# Onsager's bound, improved by the squares of the random-phase approximation: 5 electrons in 6 orbitals of HBe···Cl···H with Cl 2.21 Å from Be and 2.02 Å from H4

The reacting complex HBe···Cl···H, with Cl 2.21 Å from Be and 2.02 Å from H4, in a straight line. It lies along z. We keep 5 electrons in 6 localized ROHF/6-31G orbitals of the doublet, and freeze the other 18. Filled in the mean field: 1 = σ(Cl–Be), 2 = py(Cl). Half filled: 3 = s(H4). Empty: 4 = px(Be), 5 = py(Be), 6 = σ*(Cl–Be). The exchange integrals (pq|pq) listed below are rounded up, to keep the repulsion positive.

H = Σ h_pq E_pq + ½ Σ (pq|rs) (E_pq E_rs − δ_qr E_ps), where E_pq = a†_p↑ a_q↑ + a†_p↓ a_q↓. It is defined by these rounded integrals, in millihartree, with h_pq = h_qp and (pq|rs) = (qp|rs) = (rs|pq). Any others are zero.
h11 = −2247, h22 = −2025, h33 = −1318, h44 = −1028, h55 = −1026, h66 = −1388, h13 = −3, h16 = −296, h25 = 125, h36 = 33
(11|11) = 543, (11|22) = 437, (11|33) = 218, (11|44) = 278, (11|55) = 278, (11|66) = 420, (22|22) = 506, (22|33) = 243, (22|44) = 216, (22|55) = 223, (22|66) = 338, (33|33) = 595, (33|44) = 133, (33|55) = 133, (33|66) = 199, (44|44) = 362, (44|55) = 324, (44|66) = 313, (55|55) = 362, (55|66) = 313, (66|66) = 391
(12|12) = 41, (13|13) = 15, (14|14) = 11, (15|15) = 11, (16|16) = 89, (23|23) = 3, (24|24) = 2, (25|25) = 16, (26|26) = 13, (34|34) = 2, (35|35) = 2, (36|36) = 20, (45|45) = 20, (46|46) = 35, (56|56) = 35
(11|13) = 34, (11|16) = 79, (11|25) = −24, (11|36) = −20, (22|13) = 11, (22|16) = 97, (22|25) = −53, (22|36) = −1, (33|13) = −55, (33|16) = 30, (33|25) = −21, (33|36) = 73, (44|13) = 27, (44|16) = −44, (44|25) = 17, (44|36) = −33, (55|13) = 27, (55|16) = −44, (55|25) = 22, (55|36) = −33, (66|13) = 31, (66|16) = 7, (66|25) = −3, (66|36) = −27
(12|15) = 4, (12|23) = −2, (12|26) = 14, (12|35) = 4, (12|56) = −16, (13|16) = −7, (13|25) = 4, (13|36) = −14, (14|34) = 4, (14|46) = −18, (15|23) = 1, (15|26) = −6, (15|35) = 4, (15|56) = −18, (16|25) = −28, (16|36) = 16, (23|26) = −1, (23|56) = −1, (24|45) = 2, (25|36) = −7, (26|35) = −1, (26|56) = 4, (34|46) = −8, (35|56) = −8

Proved bounds are rounded outwards, the gaps between them come from the printed numbers, and a number after “at most” is rounded up. Means, estimates and other approximate numbers below are rounded one at a time, so a list of them can miss its exact total in the last digit, and one that shows as zero may just be small. The bounds and gains that are used to compare choices come from unrounded coefficients, so a proof with rounded ones can differ from them. Choices that are combined are tuned again together, so their gains do not simply add.

The aim is to bound the lowest energy E of 5 electrons from below, by writing H as nonnegative operators plus a one-electron operator. Write E12 for E_pq with p = 1 and q = 2, n1 = E11, T12 = E12 + E21 and |A|² = A†A.

## The repulsion as a sum of squares

Measure the densities from their mean-field values: δn1 = n1 − 2, δn2 = n2 − 2, δn3 = n3 − 1, δn4 = n4, δn5 = n5 and δn6 = n6. Let X_pq be δn_p for p = q and T_pq for p < q, and W = ½ Σ (pq|rs) X_pq X_rs, summed over p ≤ q and r ≤ s. Then H − W = Σ h_pq E_pq + J − S. Here J is the mean field's Hartree potential less its Hartree energy, and S = ½ Σ (pr|rq) E_pq is the self-interaction:
J = −5065.5 + 2178 n1 + 2129 n2 + 1517 n3 + 1121 n4 + 1135 n5 + 1715 n6 + 35 T13 + 382 T16 − 175 T25 + 31 T36
S = 355 n1 + 290.5 n2 + 318.5 n3 + 216 n4 + 223 n5 + 291.5 n6 + 0.5 T13 + 25 T16 − 10.5 T25 + 11 T36

Completing the square in each X in turn (a Cholesky factorization) writes W as a sum of squares of Hermitian operators, whose weights are all positive: δn1 272, δn2 77, δn3 239, δn4 109, δn5 35, δn6 8.8, T12 21, T13 1.0, T14 5.5, T15 5.3, T16 10, T23 1.4, T24 1.0, T25 0.84, T26 1.5, T34 0.27, T35 0.18, T36 0.13, T45 9.0, T46 0.83, T56 0.26. Dropping W, as Onsager did, leaves
H ≥ −5065.5 − 424 n1 − 186.5 n2 − 119.5 n3 − 123 n4 − 114 n5 + 35.5 n6 + 31.5 T13 + 61 T16 − 39.5 T25 + 53 T36
A one-electron operator is least when the lowest eigenvectors of its matrix are filled with two electrons each. Its eigenvalues, rounded down, are −433.9, −203.9, −135.5, −123, −96.7 and 61.3, so E ≥ −5065.5 − 2·433.9 − 2·203.9 − 135.5 = −6476.6. Here and below, weights and slacks are shown rounded, but the weights' signs and the bounds on the eigenvalues were checked in exact arithmetic.

## A trial state

H is small enough to diagonalize numerically, so we use the ground state and its energy to choose a short trial state, allowing up to seven configurations and 26 determinants in all. For an upper bound, mix these configurations, where |↑2↓00↑⟩ means a†_1↑ a†_2↑ a†_2↓ a†_3↓ a†_6↑ acting on the vacuum, and so on:
φ1 = |22↑000⟩
φ2 = |02↑002⟩
φ3 = |↑↑↑0↓↓⟩ − |↑↓↑0↑↓⟩ − |↓↑↑0↓↑⟩ + |↓↓↑0↑↑⟩
φ4 = |↑2↓00↑⟩ − |↓2↑00↑⟩
φ5 = |↑20002⟩
φ6 = |2↑↑0↓0⟩ − |2↓↑0↑0⟩
φ7 = |20↑020⟩
The determinant |22↑000⟩ has the energy −2·2247 − 2·2025 − 1318 + 543 + 506 + 4·437 + 2·218 + 2·243 − 2·41 − 15 − 3 = −6243. By the Slater–Condon rules, the lower triangle of ⟨φi|H + 6243|φj⟩ is
φ1: 0
φ2: 89, 1183
φ3: −100, −80, 4304
φ4: −21, 93, −40, 1045
φ5: −16, 67, 13, 22, 977
φ6: 2, 0, 500, −40, 0, 669
φ7: 16, 0, −80, 0, 0, −148, 1059
Take ψ = 50 φ1 − 4 φ2 + φ3 + φ4 + φ5 − φ6 − φ7. Then ⟨ψ|H + 6243|ψ⟩ = −25824 and ⟨ψ|ψ⟩ = 2526, so E ≤ −6243 − 25824/2526 ≤ −6253.2.

## Where the slack is

Dropping W treats every X as if it could stay at zero. But in |22↑000⟩ a transition density T_ia, from an orbital i to an emptier orbital a, has ⟨T_ia²⟩ = n_i − n_a, so the loss should be near ½ Σ (n_i − n_a)(ia|ia) = 0.5·15 + 11 + 11 + 89 + 0.5·3 + 2 + 16 + 13 + 0.5·2 + 0.5·2 + 0.5·20 = 163. The bounds are in fact about 223.4 apart, of which ⟨W⟩ in ψ is 150.6, and 72.8 is the one-electron operator's mean in ψ above its minimum.

## Squares that nearly vanish on the ground state

The de-excitation E_ia gives zero on the mean-field state, so a square built around it wastes little. With a little T_ia added, w E_ia + c T_ia = (w + c) E_ia + c E_ai has the form of an annihilation operator of the random-phase approximation. For any C = Σ c_pq X_pq and w > 0,
|w E_ia + C|²/w = w E_ai E_ia + ½ (T_ia C + C T_ia) + C²/w + ½ [E_ai − E_ia, C].
The two middle terms come out of W. The commutator is a one-electron operator, by [E_pq, E_rs] = δ_qr E_ps − δ_ps E_rq. The first term has to be paid for by the gap between the two orbitals' levels, which are the coefficients of n_i and n_a in the bound on H above. The operator E_ai E_ia is at most 2, and vanishes if a is empty or i is full, so for any split w = u + v with u, v ≥ 0,
2u (2 − n_i) + 2v n_a − w E_ai E_ia ≥ 0.
Subtracting this from H raises level i by 2u and lowers level a by 2v. For an estimate take C = c T_ia alone. It uses up the term ½ K T_ia² of W, where K = (ia|ia), when c + c²/w = K/2, and its commutator c (n_a − n_i) then gains c for each electron that i has more than a. The levels meet when 2w + 2c reaches their gap Δ, which gives c = KΔ/(2K + 2Δ).

| excitation i → a | K | Δ | c | w | estimated gain |
| --- | --- | --- | --- | --- | --- |
| 1 → 3 | 15 | 304.5 | 7 | 145 | 7 |
| 1 → 4 | 11 | 301 | 5.3 | 145 | 11 |
| 1 → 5 | 11 | 310 | 5.3 | 150 | 11 |
| 1 → 6 | 89 | 459.5 | 37.3 | 192 | 75 |
| 2 → 3 | 3 | 67 | 1.4 | 32 | 1 |
| 2 → 4 | 2 | 63.5 | 1 | 31 | 2 |
| 2 → 5 | 16 | 72.5 | 6.6 | 30 | 13 |
| 2 → 6 | 13 | 222 | 6 | 105 | 12 |
| 3 → 4 | 2 | −3.5 | none | none | none |
| 3 → 5 | 2 | 5.5 | 1 | 2 | 1 |
| 3 → 6 | 20 | 155 | 9 | 69 | 9 |

Excitations that share an orbital have to share its distance from the Fermi level, so begin with the best set that share none, leaving out any that gains under a tenth as much as the largest. That is 1 → 6 and 2 → 5, for an estimated gain of 88. Once T_ia² is used up, W can stay positive only if its other terms with T_ia go too. So each further X_pq enters C with about (ia|pq)/(1 + 2c/w), less whatever any other squares already take of that coupling. Since all the levels have to fit around one Fermi level, we take w and its split into u and v from a numerical optimization of every coefficient, and then tune them to suit this rule for C.

For 1 → 6 take u = 84 and v = 0:
336 − 168 n1 − 84 E61E16 ≥ 0
|84 E16 + C16|²/84 ≥ 0, with C16 = 31.5 T16 + 44 δn1 + 51 δn2 + 15 δn3 − 24 δn4 − 23 δn5 + 4 δn6 − 4 T13 − 14 T25 + 9 T36
½ [E61 − E16, C16] = −31.5 n1 + 31.5 n6 − 4.5 T13 + 20 T16 − 2 T36

For 2 → 5 take u = 10 and v = 2:
40 − 20 n2 + 4 n5 − 12 E52E25 ≥ 0
|12 E25 + C25|²/12 ≥ 0, with C25 = 3.9 T25 − 6 δn1 − 21 δn2 − 9 δn3 + 5 δn4 + 8 δn5 − δn6 + 2 T13 − 2 T16 − 2 T36
½ [E52 − E25, C25] = −3.9 n2 + 3.9 n5 − 14.5 T25

Subtract all these nonnegative operators from H. An exact Cholesky factorization confirms that what remains of W is still a sum of squares. Its terms in the T_ia² are roughly
7.0 T13² + 5.5 T14² + 5.5 T15² + 0.85 T16² + 1.5 T23² + 1.0 T24² + 0.50 T25² + 6.5 T26² + 1.0 T34² + 1.0 T35² + 8.7 T36²
Dropping it leaves
H ≥ −5441.5 − 224.5 n1 − 162.6 n2 − 119.5 n3 − 123 n4 − 121.9 n5 + 4 n6 + 36 T13 + 41 T16 − 25 T25 + 55 T36
Its eigenvalues, rounded down, are −238.2, −174.5, −137, −123, −110.1 and 35, so E ≥ −5441.5 − 2·238.2 − 2·174.5 − 137 = −6403.9.

The lower bound is at most 150.7 below the upper bound. Evaluating each nonnegative part in ψ shows where that slack lies.

| part | slack |
| --- | --- |
| the bound on E61E16 | 1.2 |
| the square for 1 → 6 | 15.6 |
| the bound on E52E25 | 0.0 |
| the square for 2 → 5 | 3.9 |
| what remains of W | 61.0 |
| the one-electron part | 69.0 |

## What to add next

- A square for another excitation takes its exchange integral out of W, but competes for the same gaps.
- The bound on E_ai E_ia is loose when both electrons have moved from i to a. Squares of pair operators can put that slack to use. A plain square leaves a loss of K − 2c = K²/(K + Δ), which is roughly twice the pair's true correlation energy, so they should win back about half of that.
- Any sum q of the δn is an integer, so q(q + 1) ≥ 0 and q(q − 1) ≥ 0. Subtracting a multiple of the first spends some of W to lower those orbitals' levels, and of the second to raise them, which can leave more room for u and v.
- A leftover term in T_ia lets the one-electron part mix i and a without paying any repulsion. Centring the squares on another density adds that density's potential, which can cancel the term.

With every coefficient optimized numerically, the inequalities used so far would give about −6388.8. The table has a selection of candidates. Of the other excitations, we try only the five with the largest estimated gains. The last column is how much each candidate would add to that, optimized in the same way (computed, not proved).

| candidate | evidence | gain |
| --- | --- | --- |
| a square for 1 → 3 | what remains of W's T13² term is 7 in ψ, and level 3 is now 105 above level 1 | 15.8 |
| a square for 1 → 4 | what remains of W's T14² term is 11 in ψ, and level 4 is now 102 above level 1 | 8.4 |
| a square for 1 → 5 | what remains of W's T15² term is 11 in ψ, and level 5 is now 103 above level 1 | 7.7 |
| a square for 2 → 6 | what remains of W's T26² term is 13 in ψ, and level 6 is now 167 above level 2 | 8.1 |
| a square for 3 → 6 | what remains of W's T36² term is 9 in ψ, and level 6 is now 124 above level 3 | 10.0 |
| pair squares for 1 → 6 | ½ K²/(K + Δ) ≈ 7.2 | 7.8 |
| pair squares for 2 → 5 | ½ K²/(K + Δ) ≈ 1.4 | 8.9 |
| a downward shift of levels 2 and 5 | now at −163 and −122 | 0.0 |
| an upward shift of levels 2 and 5 | now at −163 and −122 | 0.0 |
| a downward shift of level 3 | now at −120 | 0.7 |
| an upward shift of level 4 | now at −123 | 0.0 |
| new centres | T36 has the coefficient 55, and level 6 is now 124 above level 3 | 26.0 |

Go through the best candidates in order of gain, keeping each that still adds enough to those already kept, up to three now and two more in a second and last round. What counts as enough is set afresh in each round, from its best gain and the distance to the upper bound. Take new centres, a square for 1 → 3 and a square for 3 → 6, for a bound of about −6322.3.

After that the others would add: a square for 1 → 4, 9.2; a square for 1 → 5, 7.8; a square for 2 → 6, 9.5; pair squares for 1 → 6, 6.9; pair squares for 2 → 5, 0.7; a downward shift of levels 2 and 5, 0.0; an upward shift of levels 2 and 5, 0.0; a downward shift of level 3, 0.0; an upward shift of level 4, 0.0.

Take a square for 2 → 6 and a square for 1 → 4 as well, for a bound of about −6303.9.

## The improved proof

Start again from Onsager's form of H, with new weights and with operators D in place of the C. The weights are found as before, and the D follow the same rule as the C. With that rule and the rounding, the proof can fall short of the optimized bound.

For 1 → 6 take u = 76 and v = 11:
304 − 152 n1 + 22 n6 − 87 E61E16 ≥ 0
|87 E16 + D16|²/87 ≥ 0, with D16 = 31.9 T16 + 45 δn1 + 52 δn2 + 13 δn3 − 23 δn4 − 22 δn5 + 5 δn6 − 3 T13 − 12 T25 + 7.2 T36
½ [E61 − E16, D16] = −31.9 n1 + 31.9 n6 − 3.6 T13 + 20 T16 − 1.5 T36

For 2 → 5 take u = 12 and v = 28:
48 − 24 n2 + 56 n5 − 40 E52E25 ≥ 0
|40 E25 + D25|²/40 ≥ 0, with D25 = 5.4 T25 − 11 δn1 − 31 δn2 − 11 δn3 + 7 δn4 + 11 δn5 − 3 δn6 + 1.4 T13 − 5.5 T16 − 2.3 T36
½ [E52 − E25, D25] = −5.4 n2 + 5.4 n5 − 21 T25

For 1 → 3 take u = 45 and v = 0:
180 − 90 n1 − 45 E31E13 ≥ 0
|45 E13 + D13|²/45 ≥ 0, with D13 = 5.9 T13 + 27 δn1 + 12 δn2 − 34 δn3 + 16 δn4 + 16 δn5 + 22 δn6 − 0.8 T16 + 0.8 T25 − 4.8 T36
½ [E31 − E13, D13] = −5.9 n1 + 5.9 n3 + 30.5 T13 + 2.4 T16 − 0.4 T36

For 3 → 6 take u = 0 and v = 52:
104 n6 − 52 E63E36 ≥ 0
|52 E36 + D36|²/52 ≥ 0, with D36 = 7.6 T36 − 18 δn1 − 8 δn2 + 48 δn3 − 19 δn4 − 19 δn5 − 18 δn6 − 5.6 T13 + 2.1 T16 − 1.5 T25
½ [E63 − E36, D36] = −7.6 n3 + 7.6 n6 − 1.05 T13 − 2.8 T16 + 33 T36

For 2 → 6 take u = 21 and v = 0:
84 − 42 n2 − 21 E62E26 ≥ 0
|21 E26 + D26|²/21 ≥ 0, with D26 = 4.7 T26 + 9 T12 − 4 T15 − T23 − T35 + 3 T56
½ [E62 − E26, D26] = −4.7 n2 + 4.7 n6 + 4.5 T16 − 1.5 T25 − 0.5 T36

For 1 → 4 take u = 0 and v = 24:
48 n4 − 24 E41E14 ≥ 0
|24 E14 + D14|²/24 ≥ 0, with D14 = 4.5 T14 + 3 T34 − 13 T46
½ [E41 − E14, D14] = −4.5 n1 + 4.5 n4 − 1.5 T13 + 6.5 T16

To recentre, replace each X by X − x in the D and in what remains of W, and each E_ia in its square by E_ia − x_ia/2. These squares stay nonnegative, and the commutators don't change. The x are tuned numerically along with the weights, and x_ia tends to have the opposite sign to the leftover coefficient of T_ia:
−0.06 for δn1, −0.04 for δn2, −0.02 for δn3, 0.08 for δn4, 0.04 for δn5, 0.02 for δn6, −0.28 for T13, −0.06 for T16, 0.22 for T25, −0.32 for T36
The old squares minus the new ones is linear in the X, and joins the one-electron part. It is Σ (pq|rs) x_pq (X_rs − ½ x_rs) + ½ Σ w x_ia (T_ia − ½ x_ia). That comes to
148.3237 − 25.8 n1 − 38.6 n2 − 29.14 n3 + 29.58 n4 + 28.88 n5 + 1.56 n6 − 2.24 T13 − 31.63 T16 + 16.88 T25 − 18.02 T36

Subtract all these nonnegative operators from H. An exact Cholesky factorization confirms that what remains of W is still a sum of squares. Its terms in the T_ia² are roughly
0.071 T13² + 0.16 T14² + 4.7 T15² + 0.048 T16² + 1.5 T23² + 1.0 T24² + 0.16 T25² + 0.75 T26² + 0.63 T34² + 0.95 T35² + 0.049 T36²
Dropping it leaves
H ≥ −5533.1763 − 165.5 n1 − 149 n2 − 146.94 n3 − 145.92 n4 − 146.52 n5 − 133.14 n6 + 4.91 T13 − 1.23 T16 − 0.12 T25 + 4.38 T36
Its eigenvalues, rounded down, are −166.9, −149.1, −146.9, −146.6, −146 and −131.9, so E ≥ −5533.1763 − 2·166.9 − 2·149.1 − 146.9 = −6312.0763.

The lower bound is at most 58.9 below the upper bound. Evaluating each nonnegative part in ψ shows where that slack lies.

| part | slack |
| --- | --- |
| the bound on E61E16 | 1.2 |
| the square for 1 → 6 | 15.5 |
| the bound on E52E25 | 0.0 |
| the square for 2 → 5 | 3.3 |
| the bound on E31E13 | 1.0 |
| the square for 1 → 3 | 1.8 |
| the bound on E63E36 | 1.2 |
| the square for 3 → 6 | 4.6 |
| the bound on E62E26 | 0.1 |
| the square for 2 → 6 | 4.6 |
| the bound on E41E14 | 0.0 |
| the square for 1 → 4 | 2.2 |
| what remains of W | 19.7 |
| the one-electron part | 3.5 |
| rounding of the total and of the rows above | 0.2 |

## Result

So, rounding outwards, −6312.1 ≤ E ≤ −6253.2 is proved for this Hamiltonian. The window is 58.9 millihartree wide, against the 10.2 by which the upper bound lies below the mean-field determinant. Diagonalizing in floating point gives E ≈ −6254.4, which isn't part of the proof.